An electron and a repulsive charge in a hard sphere with an electric field

In atomic units and without spin, H = ½p² + 1/r + 30z in the continuum ball r < 1, with ψ = 0 at its wall. Enclose E, the lowest level with L_z = 1. Levels are counted within that sector.

Bounds are rounded outwards (lower ones and floors down, upper ones up). Gaps come from the printed numbers.

Split off U = 30z, which is at least −30 in the ball. The rest separates, and local energies bound its first levels:
level | orbital | at least | with U = −30
1 | 2p | 11.92 | −18.08
2 | 3d | 18.23 | −11.77
3 | 4f | 25.92 | −4.08
4 | 3p | 32.17 | 2.17
5 | 5g | 34.91 | 4.91
6 | 4d | 43.38 | 13.38
7 | 6h | 45.15 | 15.15
8 | 5f | 56.11 | 26.11

Try f = r(1 − r)Y(1, 1), where Y(ℓ, m) are normalized spherical harmonics with Condon–Shortley signs.
  zY(1, 1) = r[(√5/5)Y(2, 1)], and ⟨r⟩ = 5/8.
With ⟨½p²⟩ = 21/2 and ⟨1/r⟩ = 7/4, E ≤ 10.5 + 1.75 ≤ 12.25, and the variance is 103.4. Temple's bound E ≥ ⟨H⟩ − variance/(ρ − ⟨H⟩) needs a floor ρ under level 2 but above ⟨H⟩, and −11.77 is too low.

To raise it, replace U by sU − 30(1 − s), so that every level rises with s. A floor ρ for one level then stays valid at larger s. There, each negative root of (H − ρ)v = μ(H − ρ)²v in a basis gives a floor ρ + 1/μ for one of the levels below (Lehmann). With 105 polynomials, and each s chosen beforehand from their Ritz values:
s | floor used | new floors, from level 1 | seconds, given the matrices
0.35 | 26.11 for level 8 | −8.83, −1.54, 6.36, 12.21, 15.41, 23.76, 25.67 | 0.005
0.4 | 25.67 for level 7 | −7.69, −0.14, 7.83, 13.57, 16.91, 25.22 | 0.005
0.65 | 25.22 for level 6 | −2.46, 6.53, 15.07, 20.15, 24.37 | 0.005
0.8 | 24.37 for level 5 | 0.38, 10.27, 19.27, 23.92 | 0.005
0.95 | 23.92 for level 4 | 3.05, 13.81, 23.32 | 0.004
1 | 23.32 for level 3 | 3.91, 14.96 | 0.004
With ρ = 14.96 as the floor for level 2, the single function f gives about 12.250 − 103.4/2.71, so E ≥ −26. Two orthogonal functions, each normalized, do better:
function | row of H | row of H² | coefficient
r(1 − r)Y(1, 1) | 12.25, 8.66 | 253.50, 285.79 | 5
r²(1 − r)Y(2, 1) | 8.66, 19.50 | 285.79, 702.76 | −2
That mixture has ⟨H⟩ ≈ 211.05/29 ≈ 7.28, ⟨H²⟩ ≈ 3432.74/29 ≈ 118.37 and variance 65.4, so −1.3 ≤ E ≤ 7.3.

Lehmann's lower bound is Temple's for the best mixture. Here it and Ritz's upper bound use polynomials in r, x, y and z that vanish at the wall, and Δ ≈ 11.0 is the distance to level 2.
degree | functions | Lehmann from 14.96 | Ritz | gap/Δ | seconds, given the matrices
2 | 1 | −26 | 13 | 3.5 | 0.003
3 | 3 | 0.0 | 6.5 | 0.59 | 0.004
4 | 6 | 3.4 | 4.7 | 0.12 | 0.004
5 | 10 | 3.86 | 4.05 | 0.017 | 0.003
6 | 15 | 3.903 | 3.930 | 0.0025 | 0.004
8 | 28 | 3.91440 | 3.91460 | 1.8e-5 | 0.004
10 | 45 | 3.9145034 | 3.9145082 | 4.4e-7 | 0.005
The first floor, −11.77, is below E itself.

The best function has ⟨z⟩ ≈ −0.433 (f has 0), and its largest weights are 0.4512 on Y(1, 1), 0.4107 on Y(2, 1), 0.1200 on Y(3, 1), 0.0167 on Y(4, 1) and 0.0013 on Y(5, 1) (uncertified).

Scaling the applied field:
factor | steps in s | level 2's floor before | after | lower | upper
0.1 | 1 | 15.23 | 18.21 | 11.8179 | 11.8180
0.3 | 2 | 9.23 | 18.04 | 10.9895 | 10.9896
0.7 | 4 | −2.77 | 16.80 | 7.5162 | 7.5163
1 | 6 | −11.77 | 14.96 | 3.9145 | 3.9146
1.3 | 6 | −20.77 | 12.45 | −0.2219 | −0.2218